Cutting the anion of sesquifulvalene into fragments: lower bounds in the extended Hubbard model

The neutral parent is C₁₂H₁₀, with the SMILES C1=CC=CC(=C2C=CC=C2)C=C1. Its 12 carbons, numbered in that order, have one π orbital each, and the 13 bonds are 1–2–…–10, 11–12, 1–12, 5–11 and 6–10. The Hamiltonian is H = −t Σ hᵢⱼ + U Σ nᵢ↑nᵢ↓ + V Σ (nᵢ − 1)(nⱼ − 1), where hᵢⱼ = Σσ (c†ᵢσ cⱼσ + h.c.) hops along a bond. Here t = 1, U = 3 and V = 0.5 on the bonds, so energies are in units of t.

We bound E₀, the lowest energy of this finite lattice model with 13 π electrons, using interacting pieces of at most seven atoms.

Bounds are rounded outwards (lower ones down, upper ones up). Gaps and percentages come from the printed numbers.

From above, the best determinant found gives −6.299 and a Lanczos vector of spin 1/2 over 731,808 determinants gives E₀ ≤ −7.421, with a hopping energy of −14.2. For a lower bound, put xᵢ = nᵢ − 1 and qᵢ = xᵢ²/2. Since Σxᵢ = 1, the on-site terms equal 3Σqᵢ + 1.5, and any multiple μ(Σxᵢ − 1) can be subtracted. If H is cut into pieces, E₀ is at least the sum of their lowest eigenvalues, each taken over all electron numbers N and spins S (Anderson's bound).

Start with the bonds. Each term is shared equally among those of the 13 pieces that contain it. Here μ = 2.4, which leaves a constant of 3.9. Like pieces share a row.

piece | how many | N, S | energy ≥
−h₁₂ + 1.5(q₁ + q₂) − 1.2(x₁ + x₂) + 0.5x₁x₂ | 8 | 2, 0 | −1.562
−h₄₅ + 1.5q₄ + q₅ − 1.2x₄ − 0.8x₅ + 0.5x₄x₅ | 4 | 2, 0 | −1.687
−h₅₆ + q₅ + q₆ − 0.8(x₅ + x₆) + 0.5x₅x₆ | 1 | 2, 0 | −1.766

So E₀ ≥ 3.9 − 8×1.562 − 4×1.687 − 1.766 = −17.110. The pieces' ground states disagree: ⟨q₄⟩ is 0.189 in {3, 4} but 0.211 in {4, 5} (the symmetry-averaged trial state has 0.146). Moving a little of a term to the piece where it contributes the higher energy raises the sum.

The next table tunes the shares, then adds a free-electron piece that spans the whole graph (its minimum is −Σ|one-electron levels|), and then lets overlapping pieces trade terms Sᵢ·Sⱼ, xᵢxⱼ and longer hops that cancel in the sum. Each entry has its own tuned μ. A linking piece is a bond that those rings miss, with its neighbours if that makes at most six.

pieces | how many | atoms in each | equal | tuned | free piece | trades | gap/hopping energy | seconds
bonds | 13 | 2 | −16.904 | −16.769 | −11.359 | −11.359 | 28% | 1.6
stars (an atom and its neighbours) | 12 | 3–4 | −10.484 | −9.745 | −9.507 | −9.179 | 12% | 2.7
connected triples | 16 | 3 | −11.279 | −10.642 | −9.800 | −9.457 | 14% | 2.8
pentagons and heptagons with linking pieces | 3 | 5–7 | −8.483 | −7.891 | −7.891 | −7.801 | 2.7% | 96
connected sets of four | 22 | 4 | −11.153 | −9.194 | −9.068 | −8.440 | 7.2% | 9.9
bonds with all their neighbours | 13 | 4–6 | −10.476 | −9.065 | −8.945 | −8.235 | 5.7% | 19

For the pentagons and heptagons with linking pieces, the three steps remove 56%, 0% and 8% of the equal shares' gap.

Here is a whole certificate on the pentagons and heptagons with linking pieces, with the shares from the column “tuned” rounded. Here μ = 0.65, which leaves a constant of 2.15. A piece's slack is its mean in the trial state less its bound.

piece | copies | N, S | energy ≥ | slack
−(h₁₂ + h₁,₁₂ + h₂₃ + h₃₄ + h₁₁,₁₂) − 0.8(h₄₅ + h₅,₁₁) + 3(q₁ + q₂ + q₃ + q₁₂) + 2.85(q₄ + q₁₁) + 0.75q₅ − 0.65(x₁ + x₂ + x₃ + x₁₂) − 0.6(x₄ + x₁₁) − 0.35x₅ + 0.5(x₁x₂ + x₁x₁₂ + x₂x₃ + x₃x₄ + x₁₁x₁₂) + 0.15(x₄x₅ + x₅x₁₁) | 1 | 7, 1/2 | −4.895 | 0.097
−0.2(h₄₅ + h₅,₁₁) − h₅₆ − 0.6(h₆₇ + h₆,₁₀) + 0.15(q₄ + q₁₁) + 2.25q₅ + 2.4q₆ + 0.45(q₇ + q₁₀) − 0.05(x₄ + x₁₁) − 0.3x₅ − 0.85x₆ − 0.15(x₇ + x₁₀) + 0.35(x₄x₅ + x₅x₁₁) + 0.5x₅x₆ + 0.25(x₆x₇ + x₆x₁₀) | 1 | 8, 0 | −2.150 | 0.336
−0.4(h₆₇ + h₆,₁₀) − (h₇₈ + h₈₉ + h₉,₁₀) + 0.6q₆ + 2.55(q₇ + q₁₀) + 3(q₈ + q₉) + 0.2x₆ − 0.5(x₇ + x₁₀) − 0.65(x₈ + x₉) + 0.25(x₆x₇ + x₆x₁₀) + 0.5(x₇x₈ + x₈x₉ + x₉x₁₀) | 1 | 5, 1/2 | −3.017 | 0.058

So E₀ ≥ 2.15 − 4.895 − 2.150 − 3.017 = −7.912. The slacks add up to 0.491, which is this certificate's gap, and 68% of that lies in the piece on {4, 5, 6, 7, 10, 11}. The best entry in the table of all the cuts gives −7.801 ≤ E₀ ≤ −7.421.